H₂⁺ at a bond length of 4 in a spheroidal cavity, lowest σu state: finding a lower bound with a short, complete proof

An electron moves around two fixed nuclei on the z axis: A, of charge 1, at z = −2, and B, of charge 1, at z = 2. Its distances are a from A and b from B. A hard wall confines it to a + b ≤ 6. E is the lowest level with angular momentum 0 about the z axis that is odd in z. In atomic units, without the constant Coulomb energy between A and B,
  H = −∇²/2 + V, with V = −1/a − 1/b.
A large variational calculation gives a computed E, which guides the searches but is not used in the proofs. The task is to prove a lower bound without a basis set, and to find an upper bound.

Use the prolate spheroidal coordinates λ = (a + b)/4 and μ = (a − b)/4, and let p = λ² − μ², so that 1 ≤ λ ≤ 3/2, −1 ≤ μ ≤ 1 and V = −λ/p. The lowest state is unique and has no nodes beyond those that its symmetry forces, so it is χ times a function of λ and μ that is even in μ, where χ = z. As ∇²χ = 0, ∇²(χf) = χΔf, where Δf = ∇²f + 2∇χ·∇f/χ. Then
  |∇λ|² = (λ² − 1)/(4p), |∇μ|² = (1 − μ²)/(4p), ∇λ·∇μ = 0, Δλ = λ/p − 1/(2λp), Δμ = 1/(2μp) − μ/p.

The local energy of φ = χ exp(−S) is
  W = Hφ/φ = V + ΔS/2 − |∇S|²/2.
For any state ψ of this form, integration by parts gives ⟨ψ|H − W|ψ⟩ = ∫|∇ψ − ψ∇φ/φ|²/2 ≥ 0, so E ≥ inf W (Barta's inequality). Here S must be finite inside the region. It may have cusps, but no kink across a surface, which would add a delta function to W. To be checked by hand, the proof must be short, so allow at most 25 terms in the numerator of W minus a constant, as one fraction in λ and μ. Limits are for ε → 0⁺. Proved bounds are rounded outwards.

A beam search adds simple terms to S one at a time, within that limit, with constants sized from the variational calculation. At each step it keeps up to three forms of S, judged by their gap to the computed E and the length of the numerator, and in all it tries about 70. The steps below retrace the winning form, and show in hindsight that all but the last fall short of the final bound. Each new term is compared with others that are picked afterwards, from those that do clearly worse, or from the best few of those that are too long for the search.

Start with S = αλ + β ln(1.5 − λ), for which
  W = −α/(4λp) + (α − 2)λ/(2p) + β/(4λp(1.5 − λ)) − βλ/(2p(1.5 − λ)) − β(λ² − 1)/(8p(1.5 − λ)²) − (α − β/(1.5 − λ))²(λ² − 1)/(8p).
A search over simple configurations finds a few that bound inf W from above.
  At λ = 1 + ε, μ = 1 (at B), εW tends to C₁ = α/8 − β/4 − 1/2, which must not be negative.
  At λ = 1.3, μ = 1 (on the axis, 0.60 from B), W is W₁ = −α²/8 + 5αβ/4 − 25β²/8 + 595α/897 − 46225β/7176 − 130/69.
So inf W ≤ W₁ + 25C₁/3 = −α²/8 + 5αβ/4 − 25β²/8 + 12235α/7176 − 61175β/7176 − 835/138, which is concave. Whatever the coefficients, that is at most −0.23.

Some candidates for a term γf, with all the coefficients optimized (computed):
  f | terms in the numerator | best γ | inf W
  ln(1 + μ²) | 21 | −0.098 | −0.098
  ln(λ² + μ²) | 23 | −0.093 | −0.116
  ln(2 + λ² − μ²) | 27 | 0.14 | −0.088
  ln(1.8 − λ) | 13 | 0.21 | −0.189
  μ² | 12 | −0.059 | −0.074
  μ²/(1 + μ²) | 33 | −0.15 | −0.131
The winning form has f = μ², for which Δf = (3 − 5μ²)/(2p), so that S = αλ + β ln(1.5 − λ) + γμ² and
  W = −α/(4λp) + γ(1 − μ²)/(4p) + γ/(2p) + (α − 2)λ/(2p) − γμ²/p − γ²μ²(1 − μ²)/(2p) + β/(4λp(1.5 − λ)) − βλ/(2p(1.5 − λ)) − β(λ² − 1)/(8p(1.5 − λ)²) − (α − β/(1.5 − λ))²(λ² − 1)/(8p).
A search over simple configurations finds a few that bound inf W from above.
  At λ = 1 + ε, μ = 1 (at B), εW tends to C₁ = α/8 − β/4 − γ/4 − 1/2, which must not be negative.
  At λ = 1.3, μ = 1 (on the axis, 0.60 from B), W is W₁ = −α²/8 + 5αβ/4 − 25β²/8 + 595α/897 − 46225β/7176 − 50γ/69 − 130/69.
  At λ = 1, μ = 0 (between A and B, in the midplane), W is W₂ = α/4 − β/2 + 3γ/4 − 1.
So inf W ≤ 69W₁/224 + 155W₂/224 + 265C₁/224 = −69α²/1792 + 345αβ/896 − 1725β²/1792 + 12235α/23296 − 61175β/23296 − 835/448, which is concave. Whatever the coefficients, that is at most −0.072.

Some candidates for a term δf, with all the coefficients optimized (computed):
  f | terms in the numerator | best δ | inf W
  1/λ² | 17 | −0.069 | −0.0571
  ln(λ) | 13 | 0.34 | −0.0591
  ln(1.8 − λ) | 18 | 0.11 | −0.0665
  ln(1 + μ²) | 24 | no gain (meaning under about 1% of what is left to gain)
  1/(3 + μ) + 1/(3 − μ) | 36 | no gain
The winning form has f = 1/λ², for which Δf = −(1/λ⁴ + 1/λ²)/(2p), so that S = αλ + β ln(1.5 − λ) + γμ² + δ/λ².
The optimum has α ≈ 1.77, β ≈ −1.00, γ ≈ −0.0455 and δ ≈ −0.0688. To leave room to round the coefficients, aim for E ≥ −0.0574. No short proof of that is found, so settle for E ≥ −0.058.

Round the coefficients to fractions one at a time, optimizing the rest again. Repeat with larger denominators, and keep the shortest proof found. With S = 1.77λ − ln(1.5 − λ) − 0.046μ² − 0.07/λ²,
  p(V + 0.058) = 0.058λ² − λ − 0.058μ²
  pΔS/2 = 0.0175/λ⁴ + 0.0175/λ² − 0.4425/λ + 0.885λ − 0.25/(λ(1.5 − λ)) + 0.5λ/(1.5 − λ) − 0.125/(1.5 − λ)² + 0.125λ²/(1.5 − λ)² + 0.0575μ² − 0.0345
  p|∇S|²/2 = 0.125(0.14/λ³ + 1.77 + 1/(1.5 − λ))²(λ² − 1) + 0.001058μ²(1 − μ²)
The variables separate, as p(W + 0.058) = F + G with
  F = 0.0175/λ⁴ + 0.0175/λ² − 0.4425/λ − 0.115λ + 0.058λ² − 0.25/(λ(1.5 − λ)) + 0.5λ/(1.5 − λ) − 0.125/(1.5 − λ)² + 0.125λ²/(1.5 − λ)² − 0.125(0.14/λ³ + 1.77 + 1/(1.5 − λ))²(λ² − 1)
  G = −0.0345 − 0.001558μ² + 0.001058μ⁴
Numerically, F is lowest near λ = 1.00, at 0.03550, and G near μ = 0.86, at −0.03507. As p > 0, it is enough to prove F ≥ 0.0353 and G ≥ −0.0353.
Clearing the denominators of F,
  N = 80000λ⁶(3 − 2λ)(F − 0.0353) = 588 − 392λ + 3612λ² + 18060λ³ − 5712λ⁴ − 169468λ⁵ + 237027λ⁶ − 4610λ⁷ − 132467λ⁸ + 53378λ⁹
Put λ = 1 + v/2, with 0 ≤ v ≤ 1. Then
  N = 16 + 691v − 8.25v² − 6834.75v³ − 378.6875v⁴ + 14480v⁵ + 15303.640625v⁶ + 6697.359375v⁷ + 1359.12109375v⁸ + 104.25390625v⁹
Rounding each coefficient down gives N ≥ 0.1Q, where
  Q = 160 + 6900v − 83v² − 69000v³ − 3800v⁴ + 140000v⁵ + 150000v⁶ + 66000v⁷ + 13000v⁸ + 1000v⁹
    Its terms come closest to cancelling near v = 0.41, so try simple squares, including some that are small there, and choose among them by linear programming:
    = 160(1 + 35v)(1 − 5v²)² + 2167v²(1 − 6v²)² + 650v(1 − 2v)²(2 + 7v) + 4v⁴ + 71988v⁶ + 66000v⁷ + 13000v⁸ + 1000v⁹
Clearing the denominators of G,
  M = 500000(0.0353 + G) = 400 − 779μ² + 529μ⁴
Using the symmetry, take 0 ≤ μ ≤ 1. Then rounding each coefficient down gives M ≥ 100R, where
  R = 4 − 8μ² + 5μ⁴ = 4(1 − μ²)² + μ⁴
In the final forms, every term is a product of squares and of factors that are nonnegative in the allowed ranges, so W ≥ −0.058 everywhere, and E ≥ −0.058.

For an upper bound, try ψ = χP, with P equal to (1.5 − λ) times a polynomial. With the parameters optimized (computed), a constant polynomial gives 0.13709. Add up to three more terms, one at a time, for as long as each closes at least 5% of the gap to the computed E and leaves the working short.
For the first of them, seven candidates are tried. The best, and a few of those that do clearly worse, would give:
  μ²: 0.13567
  λ³: −0.03489
  λ: −0.04819
  λ²: −0.04233
  λμ²: 0.10714
Keep λ.
The other six are tried for the next term, and are listed in the same way:
  μ²: −0.04837
  λμ²: −0.04834
  λ²: −0.05399
  λ³: −0.05391
Keep λ².
The other five are tried for the next term, and are listed in the same way:
  μ⁴: −0.05418
  μ²: −0.05421
  λ²μ²: −0.05414
  λμ²: −0.05417
Keep μ².

Take S = 0 and P = (113 − 119λ + 34λ² + μ²)(1.5 − λ). By the variational principle E ≤ ⟨WP² + |∇P|²/2⟩/⟨P²⟩, where ⟨X⟩ is the mean of X with weight |χ|². Here
  W = V + ΔS/2 − |∇S|²/2 = −λ/p
  P² = 114921/4 − 197637λ/2 + 570409λ²/4 + 1017μ²/2 − 110636λ³ − 2427λμ²/2 + 48722λ⁴ + 1093λ²μ² + 9μ⁴/4 − 11560λ⁵ − 442λ³μ² − 3λμ⁴ + 1156λ⁶ + 68λ⁴μ² + λ²μ⁴
  |∇P|²/2 = (−(339889 + 2296μ² + 40μ⁴)/8 + 2λ(49555 + 167μ² + 3μ⁴) − λ²(360375 − 1532μ² + 12μ⁴)/8 − 170λ³(379 + 2μ²) + 17λ⁴(4843 + 6μ²) − 34680λ⁵ + 5202λ⁶)/(4p)
The volume element times |χ|² is proportional to λ²μ²(λ² − μ²), with μ from 0 to 1 and λ from 1 to 1.5. Every integrand is then a polynomial.
With the exact means, ⟨P²⟩ ≈ 20.527 and ⟨WP² + |∇P|²/2⟩ ≈ −1.1126, which proves E ≤ −0.05420.

Together, −0.058 ≤ E ≤ −0.05420, a window of 0.0038.